A lower bound from an effective Hamiltonian: two Si–C σ bonds of silirane

Silirane (C₂H₆Si, SMILES C1C[SiH2]1, with its heavy atoms numbered from the left). Bond lengths in Å: C2–Si, C1–Si 1.88. We keep 4 electrons in 4 delocalized RHF/6-31G orbitals, named by their main parts, and freeze the other 28. Filled in the mean field: 1 = σ(C1–Si) + σ(C2–Si), 2 = σ(C1–Si) − σ(C2–Si). Empty: 3 = σ*(C1–Si) − σ*(C2–Si), 4 = σ*(C1–Si) + σ*(C2–Si).
H = Σ h_pq E_pq + ½ Σ (pq|rs) (E_pq E_rs − δ_qr E_ps), where E_pq = a†_p↑ a_q↑ + a†_p↓ a_q↓. It is defined by these rounded integrals, in millihartree, with h_pq = h_qp and (pq|rs) = (qp|rs) = (rs|pq). Any others are small, and are set to zero.
h11 = −1798, h22 = −1479, h33 = −1064, h44 = −1024, h14 = 7, h23 = −114
(11|11) = 460, (11|22) = 409, (11|33) = 370, (11|44) = 407, (22|22) = 390, (22|33) = 359, (22|44) = 369, (33|33) = 357, (33|44) = 354, (44|44) = 393
(12|12) = 117, (13|13) = 51, (14|14) = 70, (23|23) = 85, (24|24) = 37, (34|34) = 59
(11|14) = 10, (11|23) = 66, (22|14) = 7, (22|23) = 36, (33|14) = 10, (33|23) = 21, (44|14) = −10, (44|23) = 34
(12|13) = 54, (12|24) = 30, (12|34) = 75, (13|24) = 40, (13|34) = 43, (14|23) = 61, (24|34) = 29

The aim is a lower bound on the lowest singlet level of one symmetry from a small matrix. The search is for the few configurations that have to be treated exactly. The exact low levels and their states were computed first, by diagonalization. No proof relies on them, but they were used to pose the problem, and help to choose the symmetry, where to start, which bounds to try or keep and when to stop. A ket such as |2ud0⟩ is the normalized, spin-adapted configuration with those occupations n1, n2, …, where u and d are single electrons that raise and lower the running spin by ½ (Condon–Shortley phases, creators in orbital order). Numbers are shown rounded, so 0.00 need not be exactly zero, and bounds are rounded outwards. Any number whose inputs aren't all shown comes from unrounded values, and a list of the lowest or largest may stop within a tie.

Setting up
Every term of H conserves the parity of n2 + n3. E₁ ≤ E₂ ≤ … are the levels of H on the 12 singlet configurations of 4 electrons with n2 + n3 even.
Measure energies from ⟨2200|H|2200⟩ = 2h11 + 2h22 + (11|11) + (22|22) + 4(11|22) − 2(12|12) = −2·1798 − 2·1479 + 460 + 390 + 4·409 − 2·117 = −4302. The mean field of |2200⟩, F_pq = h_pq + Σ_r n_r [(pq|rr) − ½(pr|rq)], has F11 = −637, F22 = −388, F33 = 258 and F44 = 421, with the rest at most 1 in size.
The lowest diagonal energies:
  |2200⟩ at 0
  ⟨2ud0|H|2ud0⟩ = F33 − F22 − (22|33) + 2(23|23) = 258 + 388 − 359 + 2·85 = 457
  ⟨2020|H|2020⟩ = 2F33 − 2F22 + (22|22) + (33|33) − 4(22|33) + 2(23|23) = 2·258 + 2·388 + 390 + 357 − 4·359 + 2·85 = 773
  |u20d⟩ at 791, |2002⟩ at 999, |uudd⟩ at 1150.5

Round 1
Gershgorin's theorem, with positive weights w, comes from a square (w_g c_f ± w_f c_g)² in the amplitudes of each two coupled configurations. Outside a chosen model space, it puts H above the diagonal matrix G_f = H_ff − R_f/w_f, with R_f = Σ |H_fg| w_g over the others outside. If the model space has m configurations, then by min-max level m + 1 is at least the lowest row G_f.
Take |2200⟩ as the model space. To reach a target t, start at w = 1 and keep raising each weight to the first whole number above R_f/(H_ff − t).
Take the target t = 0.6 H_ff − 70, the best for the fold below of ten that were tried, each raised by bisection as far as limited weights allow. Seven rows fall short, the worst needing 361/253 = 1.4 for |2ud0⟩, 470/379 = 1.2 for |2020⟩ and 627/470 = 1.3 for |2002⟩. The weights settle at 22 for |2ud0⟩ and |2020⟩; 21 for |2002⟩; 19 for |0220⟩ and |udud⟩; 18 for |uudd⟩; 16 for |u20d⟩; 14 for |0202⟩; 11 for |u02d⟩; 10 for |0ud2⟩; 9 for |0022⟩. For example:
  |2ud0⟩: 457 − (76.4·19 to |0220⟩ + 82·11 to |u02d⟩ + 3207 to 6 others)/22 = 204
Solving numerically puts the best energy e for the fold below near −44. For comparison, first take e = 0.
Let i and j run over a model space, and on the span of the other configurations let H be at least a diagonal matrix with entries b_f > e. Completing the square in their amplitudes folds them into the effective Hamiltonian M_ij = H_ij − Σ_f H_if H_fj/(b_f − e) (Löwdin's partitioning). As H − e has no more negative eigenvalues than M − e, and M falls as e rises, level k is at least the lesser of e and M's k-th eigenvalue.
Fold into |2200⟩, with b_f = 0.6 H_ff − 70 and e = 0. The largest terms:
  |2020⟩: coupling 85; H_ff = 773, b_f − e = 394
  |udud⟩: coupling −101; H_ff = 1259.5, b_f − e = 686
  |0220⟩: coupling 51; H_ff = 1229, b_f − e = 667
  |0202⟩: coupling 70; H_ff = 1481, b_f − e = 819
Then:
  M11 = 0 − 85²/394 − 101²/686 − 70²/819 − … = −47.83
So E₁ ≥ −47.9. As e falls from 0, M rises at the rate Σ H_1f²/(b_f − e)² = 0.090 at first, so the two meet below −47.8/1.09 = −43, rounded up.
Fold into |2200⟩, with b_f = 0.6 H_ff − 70 and e = −44. The largest terms:
  |2020⟩: coupling 85; H_ff = 773, b_f − e = 438
  |udud⟩: coupling −101; H_ff = 1259.5, b_f − e = 730
  |0220⟩: coupling 51; H_ff = 1229, b_f − e = 711
  |0202⟩: coupling 70; H_ff = 1481, b_f − e = 863
Then:
  M11 = 0 − 85²/438 − 101²/730 − 70²/863 − … = −44.203
So E₁ ≥ −44.3.
A configuration with the coupling v to M's eigenvector costs the bound v²/(b_f − e), against a second-order estimate of v²/(H_ff − e). Moving it into the model space should save about the difference, but moving in a low configuration may instead raise every b_f.
Candidates:
  |2ud0⟩: H_ff = 457, v = 0, cost 0, estimate 0
  |2020⟩: H_ff = 773, v = 85, cost 17, estimate 8.8
  |u20d⟩: H_ff = 791, v = 1.4, cost 0.004, estimate 0.002
  |udud⟩: H_ff = 1259.5, v = −101, cost 14, estimate 7.8
Moving in each one, with a new scan of the targets for each:
  |2ud0⟩, with t = 0.4 H_ff + 190: E₁ ≥ −41.0
  |2020⟩, with t = 0.8 H_ff − 230: E₁ ≥ −33.4
  |u20d⟩, with t = 0.6 H_ff − 40: E₁ ≥ −42.3
  |udud⟩, with t = 0.7 H_ff − 100: E₁ ≥ −41.7

Round 2
Take |2200⟩ and |2020⟩ as the model space.
Take the target t = 0.8 H_ff − 230. Six rows fall short, the worst needing 339/321 = 1.1 for |2ud0⟩, 568/430 = 1.3 for |2002⟩ and 552/482 = 1.1 for |udud⟩. The weights settle at 33 for |2002⟩; 30 for |udud⟩; 27 for |2ud0⟩, |0220⟩ and |0202⟩; 26 for |u20d⟩; 25 for |uudd⟩; 21 for |0ud2⟩; 20 for |u02d⟩; 17 for |0022⟩. For example:
  |2002⟩: 999 − (110·30 to |udud⟩ + 117·27 to |0202⟩ + 7629 to 6 others)/33 = 572
Fold into |2200⟩ and |2020⟩, with b_f = 0.8 H_ff − 230 and e = −33.4. The largest terms:
  |2002⟩: couplings 37, 59; H_ff = 999, b_f − e = 603
  |uudd⟩: couplings 36, 106; H_ff = 1150.5, b_f − e = 724
  |udud⟩: couplings −101, 89; H_ff = 1259.5, b_f − e = 811
  |0220⟩: couplings 51, 117; H_ff = 1229, b_f − e = 787
  |0202⟩: couplings 70, 0; H_ff = 1481, b_f − e = 988
Then:
  M11 = 0 − 101²/811 − 70²/988 − 51²/787 − … = −24.9
  M22 = 773 − 117²/787 − 106²/724 − 89²/811 − … = 718.7
  M12 = 85 + 101·89/811 − 51·117/787 − 36·106/724 + … = 79.6
M's lower triangle:
  |2200⟩: −24.95
  |2020⟩: 79.6, 718.7
Its eigenvalues are −33.4 and 727.1. So E₁ ≥ −33.4.
The eigenvector for E₁ is (0.99, −0.11). Candidates:
  |2ud0⟩: H_ff = 457, v = 2.2, cost 0.029, estimate 0.010
  |u20d⟩: H_ff = 791, v = 1.4, cost 0.005, estimate 0.002
  |udud⟩: H_ff = 1259.5, v = −109.8, cost 15, estimate 9.3
  |0220⟩: H_ff = 1229, v = 38.4, cost 1.9, estimate 1.2
  |0202⟩: H_ff = 1481, v = 70, cost 4.9, estimate 3.2
Moving in each pair, with a new scan of the targets for each, but keeping equal weights where they do nearly as well:
  |2ud0⟩ and |u20d⟩, with t = 0.7 H_ff − 30: E₁ ≥ −31.50
  |2ud0⟩ and |udud⟩, with equal weights: E₁ ≥ −30.19
  |2ud0⟩ and |0220⟩, with t = 0.7 H_ff − 20: E₁ ≥ −31.54
  |2ud0⟩ and |0202⟩, with t = 630: E₁ ≥ −29.32
  |u20d⟩ and |udud⟩, with equal weights: E₁ ≥ −30.09
  |u20d⟩ and |0220⟩, with equal weights: E₁ ≥ −32.22
  |u20d⟩ and |0202⟩, with t = 0.9 H_ff − 240: E₁ ≥ −29.50
  |udud⟩ and |0220⟩, with t = 0.9 H_ff − 240: E₁ ≥ −28.85
  |udud⟩ and |0202⟩, with equal weights: E₁ ≥ −27.20
  |0220⟩ and |0202⟩, with equal weights: E₁ ≥ −30.14

Round 3
Take |2200⟩, |2020⟩, |udud⟩ and |0202⟩ as the model space. Equal weights give:
  |2ud0⟩: 457 − (82 to |u02d⟩ + 76.4 to |0220⟩ + 70 to |0ud2⟩ + 99 to 3 others) = 129.6
  |u20d⟩: 791 − (85 to |u02d⟩ + 82 to |0ud2⟩ + 61 to |0220⟩ + 98 to 3 others) = 465
The other six rows are at least 658. So E₅ ≥ 129.
Fold into |2200⟩, |2020⟩, |udud⟩ and |0202⟩, with b_f = G_f and e = −27.2. The largest terms:
  |2ud0⟩: couplings 0, −21, −12, 0; H_ff = 457, b_f − e = 157
  |2002⟩: couplings 37, 59, 110, 117; H_ff = 999, b_f − e = 685
  |u20d⟩: couplings 1.4, 0, 40, −27; H_ff = 791, b_f − e = 492
  |uudd⟩: couplings 36, 106, −58, 106; H_ff = 1150.5, b_f − e = 906
  |0220⟩: couplings 51, 117, 110, 59; H_ff = 1229, b_f − e = 929
  |0022⟩: couplings 0, 70, −101, 85; H_ff = 2174, b_f − e = 1964
Then:
  M11 = 0 − 51²/929 − 37²/685 − 36²/906 − … = −6.26
  M22 = 773 − 117²/929 − 106²/906 − 59²/685 − … = 735.44
  M33 = 1259.50 − 110²/685 − 110²/929 − 101²/1964 − … = 1215.10
  M44 = 1481 − 117²/685 − 106²/906 − 59²/929 − … = 1437.80
  M24 = 0 − 106·106/906 − 59·117/685 − 117·59/929 + … = −32.85
M's lower triangle:
  |2200⟩: −6.26
  |2020⟩: 71.15, 735.44
  |udud⟩: −110.76, 74.41, 1215.10
  |0202⟩: 56.28, −32.85, 77.66, 1437.80
Its eigenvalues are −27.20, 732.28, 1214.39 and 1462.61. So E₁ ≥ −27.2.

A trial state for E₁
Let ψ be the normalized lowest state in a trial space of selected configurations, with the mean μ (an upper bound), the residual r = (H − μ)ψ and the variance σ² = |r|². Select |2200⟩, |2020⟩, |udud⟩ and |0202⟩. Then μ = −22.7 and σ² = 3740. Here ψ = 0.99|2200⟩ − 0.12|2020⟩ + 0.09|udud⟩ − 0.05|0202⟩.
The largest |r| are 44 on |0220⟩, 34 on |2002⟩ and 21 on |0022⟩. Add all above 20, which takes the trial space from four to seven configurations. Then μ = −25.7 and σ² = 419.

Result
So E₁ lies in [−27.2, −25.7], a window of 1.5. Diagonalization gives E₁ = −26.091 and E₂ = 430 (computed).

A second case: two Si–H σ bonds of silirane with its Si–H9 bond stretched to 2.00 Å

Silirane (C₂H₆Si, SMILES C1C[SiH2]1, with its heavy atoms numbered from the left), with its Si–H9 bond stretched from 1.45 to 2.00 Å. Bond lengths in Å: Si–H8 1.45. We keep 4 electrons in 4 localized RHF/cc-pVDZ orbitals, and freeze the other 28. Filled in the mean field: 1 = σ(Si–H8), 2 = σ(Si–H9). Empty: 3 = σ*(Si–H9), 4 = σ*(Si–H8).
Now H has these integrals:
h11 = −1653, h22 = −1407, h33 = −1076, h44 = −968, h12 = −62, h13 = −30, h14 = 12, h23 = −45, h24 = −49, h34 = −107
(11|11) = 590, (11|22) = 240, (11|33) = 272, (11|44) = 505, (22|22) = 485, (22|33) = 441, (22|44) = 260, (33|33) = 437, (33|44) = 286, (44|44) = 477
(12|12) = 6, (13|13) = 16, (14|14) = 114, (23|23) = 122, (24|24) = 15, (34|34) = 18
(11|12) = −3, (11|13) = −23, (11|14) = −75, (11|23) = 56, (11|24) = 39, (11|34) = 18, (22|12) = 8, (22|13) = 32, (22|14) = 33, (22|23) = −58, (22|24) = −13, (22|34) = 12, (33|12) = 7, (33|13) = 24, (33|14) = 37, (33|23) = −46, (33|24) = −8, (33|34) = 6, (44|12) = −1, (44|13) = −15, (44|14) = −65, (44|23) = 57, (44|24) = 28, (44|34) = 11
(12|13) = 7, (12|14) = 15, (12|23) = 13, (12|24) = 4, (12|34) = 4, (13|14) = 14, (13|23) = −3, (13|24) = 2, (13|34) = 10, (14|23) = 11, (14|24) = −8, (14|34) = −8, (23|24) = 11, (23|34) = −6, (24|34) = 12

The aim is a lower bound on the lowest singlet level from a small matrix. The search is for the few configurations that have to be treated exactly. Again the exact levels and states were used to pose the problem, and help to choose where to start, which bounds to try or keep and when to stop.

Setting up
E₁ ≤ E₂ ≤ … are the levels of H on the 20 singlet configurations of 4 electrons.
Measure energies from ⟨2200|H|2200⟩ = 2h11 + 2h22 + (11|11) + (22|22) + 4(11|22) − 2(12|12) = −2·1653 − 2·1407 + 590 + 485 + 4·240 − 2·6 = −4097. The mean field of |2200⟩ has F11 = −589, F22 = −448, F33 = 212, F44 = 433, F12 = −57 and F34 = −72, with the rest at most 2 in size.
The lowest diagonal energies:
  |2200⟩ at 0
  ⟨2ud0|H|2ud0⟩ = F33 − F22 − (22|33) + 2(23|23) = 212 + 448 − 441 + 2·122 = 463 (σ(Si–H9) → σ*(Si–H9))
  ⟨u2d0|H|u2d0⟩ = F33 − F11 − (11|33) + 2(13|13) = 212 + 589 − 272 + 2·16 = 561 (σ(Si–H8) → σ*(Si–H9))
  |2u0d⟩ at 651, |2020⟩ at 722, |u20d⟩ at 745

Round 1
Take |2200⟩ as the model space.
Take the target t = 230, the best for the fold below of ten that were tried, each raised by bisection as far as limited weights allow. Four rows fall short, the worst needing 383/233 = 1.6 for |2ud0⟩, 562/331 = 1.7 for |u2d0⟩ and 566/421 = 1.3 for |2u0d⟩. The weights settle at 3 for |2ud0⟩, |u2d0⟩ and |2u0d⟩; 2 for |2020⟩, |u20d⟩, |ud20⟩, |udud⟩ and |20ud⟩; 1 elsewhere. For example:
  |2ud0⟩: 463 − (62·3 to |2u0d⟩ + 44·3 to |u2d0⟩ + 344 to 13 others)/3 = 242
Solving numerically puts the best energy e for the fold below near −53. For comparison, first take e = 0.
Fold into |2200⟩, with b_f = G_f and e = 0. The largest terms:
  |2020⟩: coupling 122; H_ff = 722, b_f − e = 374
  |uudd⟩: coupling 16; H_ff = 1106.5, b_f − e = 389
  |02ud⟩: coupling 20; H_ff = 1293, b_f − e = 289
  |0202⟩: coupling 114; H_ff = 1319, b_f − e = 811
Then:
  M11 = 0 − 122²/374 − 114²/811 − 20²/289 − … = −60.01
So E₁ ≥ −60.1. As e falls from 0, M rises at the rate Σ H_1f²/(b_f − e)² = 0.14 at first, so the two meet below −60/1.14 = −52.
Fold into |2200⟩, with b_f = G_f and e = −53. The largest terms:
  |2020⟩: coupling 122; H_ff = 722, b_f − e = 427
  |uudd⟩: coupling 16; H_ff = 1106.5, b_f − e = 442
  |02ud⟩: coupling 20; H_ff = 1293, b_f − e = 342
  |0202⟩: coupling 114; H_ff = 1319, b_f − e = 864
Then:
  M11 = 0 − 122²/427 − 114²/864 − 20²/342 − … = −53.53
So E₁ ≥ −53.6.
Candidates:
  |2ud0⟩: H_ff = 463, v = 2.83, cost 0.027, estimate 0.0155
  |2020⟩: H_ff = 722, v = 122, cost 35, estimate 19
  |u2d0⟩: H_ff = 561, v = −2.8, cost 0.025, estimate 0.013
  |0202⟩: H_ff = 1319, v = 114, cost 15, estimate 9.5
Moving in each one, with a new scan of the targets for each, but keeping equal weights where they do nearly as well:
  |2ud0⟩, with t = 270: E₁ ≥ −50.4
  |2020⟩, with equal weights: E₁ ≥ −38.6
  |u2d0⟩, with t = 290: E₁ ≥ −50.0
  |0202⟩, with t = 240: E₁ ≥ −49.5

Round 2
Take |2200⟩ and |2020⟩ as the model space. Equal weights give:
  |2ud0⟩: 463 − (114 to |0ud2⟩ + 62 to |2u0d⟩ + 44 to |u2d0⟩ + 143 to 11 others) = 100
  |u2d0⟩: 561 − (121 to |02ud⟩ + 107 to |ud20⟩ + 64 to |0220⟩ + 252 to 11 others) = 17
  |2u0d⟩: 651 − (129 to |20ud⟩ + 103 to |ud02⟩ + 62 to |2ud0⟩ + 263 to 11 others) = 94
The other 15 rows are at least 149. So E₃ ≥ 17.
Fold into |2200⟩ and |2020⟩, with b_f = G_f and e = −38.6. The largest terms:
  |20ud⟩: couplings 16, −112; H_ff = 1065, b_f − e = 575
  |u2d0⟩: couplings −2.8, −18; H_ff = 561, b_f − e = 56
  |ud20⟩: couplings 4.2, −68; H_ff = 856, b_f − e = 398
  |0202⟩: couplings 114, 0; H_ff = 1319, b_f − e = 931
  |0022⟩: couplings 0, 114; H_ff = 2031, b_f − e = 1723
Then:
  M11 = 0 − 114²/931 − 13²/188 − 20²/685 − … = −17.0
  M22 = 722 − 112²/575 − 68²/398 − 114²/1723 − … = 670.4
  M12 = 122 + 16·112/575 − 2.8·18/56 + 4.2·68/398 + … = 123.6
M's lower triangle:
  |2200⟩: −17.0
  |2020⟩: 123.63, 670.4
Its eigenvalues are −38.6 and 692.0. So E₁ ≥ −38.6.
The eigenvector for E₁ is (0.99, −0.17). Candidates:
  |2ud0⟩: H_ff = 463, v = −0.61, cost 0.003, estimate 0.001
  |20ud⟩: H_ff = 1065, v = 35, cost 2.1, estimate 1.1
  |u2d0⟩: H_ff = 561, v = 0.37, cost 0.002, estimate 0.000
  |udud⟩: H_ff = 887.5, v = −12, cost 0.80, estimate 0.16
  |0202⟩: H_ff = 1319, v = 112.3, cost 14, estimate 9.3
Moving in each pair, with a new scan of the targets for each, but keeping equal weights where they do nearly as well:
  |2ud0⟩ and |20ud⟩, with equal weights: E₁ ≥ −37.11
  |2ud0⟩ and |u2d0⟩, with equal weights: E₁ ≥ −37.95
  |2ud0⟩ and |udud⟩, with equal weights: E₁ ≥ −37.19
  |2ud0⟩ and |0202⟩, with equal weights: E₁ ≥ −35.22
  |20ud⟩ and |u2d0⟩, with equal weights: E₁ ≥ −36.75
  |20ud⟩ and |udud⟩, with equal weights: E₁ ≥ −36.51
  |20ud⟩ and |0202⟩, with equal weights: E₁ ≥ −33.85
  |u2d0⟩ and |udud⟩, with equal weights: E₁ ≥ −36.94
  |u2d0⟩ and |0202⟩, with equal weights: E₁ ≥ −34.91
  |udud⟩ and |0202⟩, with equal weights: E₁ ≥ −34.02

Round 3
Take |2200⟩, |2020⟩, |20ud⟩ and |0202⟩ as the model space. Equal weights give:
  |2ud0⟩: 463 − (114 to |0ud2⟩ + 62 to |2u0d⟩ + 44 to |u2d0⟩ + 143 to 11 others) = 100
  |u2d0⟩: 561 − (121 to |02ud⟩ + 107 to |ud20⟩ + 64 to |0220⟩ + 237 to 9 others) = 32
The other 14 rows are at least 228. So E₅ ≥ 32.
Fold into |2200⟩, |2020⟩, |20ud⟩ and |0202⟩, with b_f = G_f and e = −33.85. The largest terms:
  |2u0d⟩: couplings 1.4, −8.5, 129, −21; H_ff = 651, b_f − e = 278
  |ud20⟩: couplings 4.2, −68, 6, 0; H_ff = 856, b_f − e = 399
  |udud⟩: couplings −13, −3, −76, −3; H_ff = 887.5, b_f − e = 262
  |u0d2⟩: couplings 0, 11, 111, 18; H_ff = 1647, b_f − e = 1174
  |02ud⟩: couplings 20, 0, 6, −117; H_ff = 1293, b_f − e = 804
  |0022⟩: couplings 0, 114, −20, 122; H_ff = 2031, b_f − e = 1860
Then:
  M11 = 0 − 13²/262 − 20²/804 − 16²/813 − … = −2.21
  M22 = 722 − 68²/399 − 114²/1860 − 18²/66 − … = 693.90
  M33 = 1065 − 129²/278 − 76²/262 − 111²/1174 − … = 963.09
  M44 = 1319 − 117²/804 − 122²/1860 − 68²/741 − … = 1282.58
  M24 = 0 − 114·122/1860 − 18·11/66 − 8.5·21/278 + … = −12.27
M's lower triangle:
  |2200⟩: −2.21
  |2020⟩: 120.78, 693.895
  |20ud⟩: 11.98, −107.02, 963.09
  |0202⟩: 116.77, −12.27, 9.47, 1282.58
Its eigenvalues are −33.84, 676.73, 1000.98 and 1293.48. So E₁ ≥ −33.85.

A trial state for E₁
Select |2200⟩, |2020⟩, |20ud⟩ and |0202⟩. Then μ = −30.46 and σ² = 2810. Here ψ = 0.98|2200⟩ − 0.16|2020⟩ − 0.08|0202⟩ − 0.03|20ud⟩.
The largest |r| are 29 on |02ud⟩, 28 on |0022⟩ and 17 on |ud02⟩. Totals above each cut:
  above 20: two configurations, gain 1.0, share 58%
  above 10: seven configurations, gain 1.8, share 94%
  above 5: nine configurations, gain 2.0, share 99.2%
Here the gains are second-order estimates, and the shares are parts of |r|². Add all above 10, which takes the trial space from four to 11 configurations. Then μ = −32.39 and σ² = 165.

Result
So E₁ lies in [−33.85, −32.3], a window of 1.55. Diagonalization gives E₁ = −32.525 and E₂ = 401 (computed).